The dipole moment μ_z of cyclobutenedione from energy bounds alone

Cyclobutenedione, C₄H₂O₂, is the planar ring C(O)–C(O)–CH–CH, numbered 1 to 4 in that order, with O5 on C1 and O6 on C2. The ring atoms lie on a circle in the yz plane, with z pointing from its centre to the middle of C1–C2 and numbers increasing from +z towards +y, and outside bonds are radial. Its bonds, and their symmetric copies, are C1–C2 = 1.58, C2–C3 = 1.51, C3–C4 = 1.36, C1–O5 = 1.19 and C–H = 1.09 Å. Ĥ is the Coulomb Hamiltonian of 6 π electrons (36 more are frozen) in 6 orbitals: π₁² π₂² π₃² of Hartree–Fock (RHF) in cc-pVDZ, and the 3 virtual π combinations closest to the STO-3G space. Its rounded integrals define a finite-basis problem, not the continuum one. Energies are in mEh, with totals counted from E(RHF) = −302.320 Eh. The Fock levels are π₁ −612 (23% each on C1 and C2), π₂ −539 (34% each on O5 and O6), π₃ −425 (37% each on C3 and C4), π₄ 151 (33% each on C3 and C4), π₅ 177 (27% each on C1 and C2) and π₆ 392 (25% each on C1 and C2). Percentages are uncertified weights of orbitals on atoms and, below, of vectors in excitations i → a of the RHF determinant (only the largest are listed).

ψ is the lowest of 92 ¹A₁ states (in C₂v), and A is the dipole moment μ_z, Σqz over all charges q, about the centre of nuclear charge (in D). Operators are projected on these states. Enclose ⟨A⟩ in ψ from the concavity of the lowest energy of Ĥ + λA, using a sharp floor under the second level and these trial states, found anew at each λ in fixed orbitals: configuration interaction truncated by excitation rank. Bounds are rounded outwards. Widths are taken from the printed bounds; other table entries, intermediate steps and diagnostics use unrounded values.

As exceptions, the worked example's bounds on ⟨A⟩, its δ, each λ* and ratios quoted in the text come from the printed numbers. The Ritz bound U is rounded up, and Temple's L down.

Shell by shell, RHF gives −0.316 (frozen electrons) − 2×1.695 (π₁) − 2×3.792 (π₂) + 2×3.244 (π₃) ≈ −4.80. A's spectrum lies between A₋ = −22.3 and A₊ = 21.7. With ψ as a trial state, the lowest ¹A₁ level of Ĥ + λ(A + 4.8) obeys E₀(λ) ≤ E₀(0) + λ(⟨A⟩ + 4.8). So ⟨A⟩ is enclosed by a Ritz bound U ≥ E₀(0) and Temple's L = E − σ²/(β − E) ≤ E₀(±λ), where E and σ are a trial state's mean energy and spread. β is the second level (at λ = 0, 40% π₃ → π₅) rounded down, and is proved by an untimed Cholesky factorization after lifting the lowest state. λ is in mEh per D.

CISDT (62 functions) has U = −72.6. At λ = 20, L = −78.64 − 60.981²/(233 + 78.64) ≈ −90.6, so ⟨A⟩ ≥ −4.8 + (−90.6 + 72.6)/20 ≈ −5.7. At λ = −20, L = −102.77 − 89.998²/(214 + 102.77) ≈ −128.4, so ⟨A⟩ ≤ −4.8 + (−72.6 + 128.4)/20 ≈ −2.0.
λ | E | σ | β | L | ⟨A⟩
−100 | −690.0 | 42.6 | −571 | −705.3 | ≤ 1.6
−50 | −202.3 | 84.8 | −8 | −239.4 | ≤ −1.4
−20 | −102.8 | 90.0 | 214 | −128.4 | ≤ −2.0
−10 | −84.1 | 86.3 | 261 | −105.7 | ≤ −1.4
−5 | −77.3 | 83.6 | 277 | −97.1 | ≤ 0.1
0 | −72.6 | 80.3 | 286 | −90.6 | –
5 | −70.1 | 76.4 | 283 | −86.6 | ≥ −7.6
10 | −70.0 | 71.9 | 270 | −85.2 | ≥ −6.1
20 | −78.6 | 61.0 | 233 | −90.6 | ≥ −5.7
50 | −201.1 | 26.1 | 102 | −203.4 | ≥ −7.5
100 | −747.9 | 41.8 | −399 | −752.9 | ≥ −11.7

Summed over excited states, the uncertified curvature −E₀″(0) is χ = 2×1.45²/363 (40% π₃ → π₅) + 2×3.66²/425 (44% π₃ → π₅) + 2×1.07²/512 (17% π₂² → π₅²) + 2×1.28²/611 (22% π₂ → π₄) + … ≈ 0.0857. If the uncertainty δ = U − L(0) = 18.0 and χ stayed constant, ±λ would give a width of 2δ/λ + χλ, which is least, 3.5, at λ* = √(36.0/0.0857) ≈ 20. Of the actual 3.7, rounding aside, about 48% comes from curvature, 41% from the errors of L and the rest from the error of U. Upper bounds E cannot replace L: doing so at λ = ±1 would claim [−4.106, −4.019], and miss the true −3.984.

For each trial space, trying round λ in a range set by λ*, the excitation gap and A's spread, and with the width in units of 0.819, the distance from RHF's −4.803 to the uncertified true −3.984:
trial | dimension | ms each | δ | λ* | best λ tried | lower | upper | width
RHF | 1 | <0.1 | 230 | 73 | ±20 | −22 | 13 | 43
CISD | 30 | 0.2 | 19 | 21 | ±20 | −6.2 | −1.7 | 5.5
CISDT | 62 | 0.4 | 18 | 20 | ±20 | −5.7 | −2.0 | 4.5
CISDTQ | 87 | 0.4 | 0.46 | 3.3 | ±5 | −4.30 | −3.67 | 0.77
CISDTQ5 | 91 | 0.4 | 0.36 | 2.9 | ±2 | −4.25 | −3.70 | 0.67

From CISDT to CISDTQ5, δ shrinks 50-fold and the width 6.7-fold. The RHF value, −4.803, is first excluded by CISDTQ, and CISDTQ5 proves that correlation in this space raises ⟨A⟩ by 0.55 to 1.11 D. ⟨A⟩ is negative, as CISD is the first to prove. Of the uncertified shift, 0.819, changes of occupation (chiefly π₁ −0.048, π₂ −0.060, π₃ −0.077, π₄ +0.079 and π₅ +0.068) supply 0.229. The other 0.590 is off-diagonal, A_pq times the density matrix, with its largest terms from π₃–π₅ (2×2.99×0.0638 ≈ 0.38) and π₂–π₄ (2×1.65×0.0357 ≈ 0.12).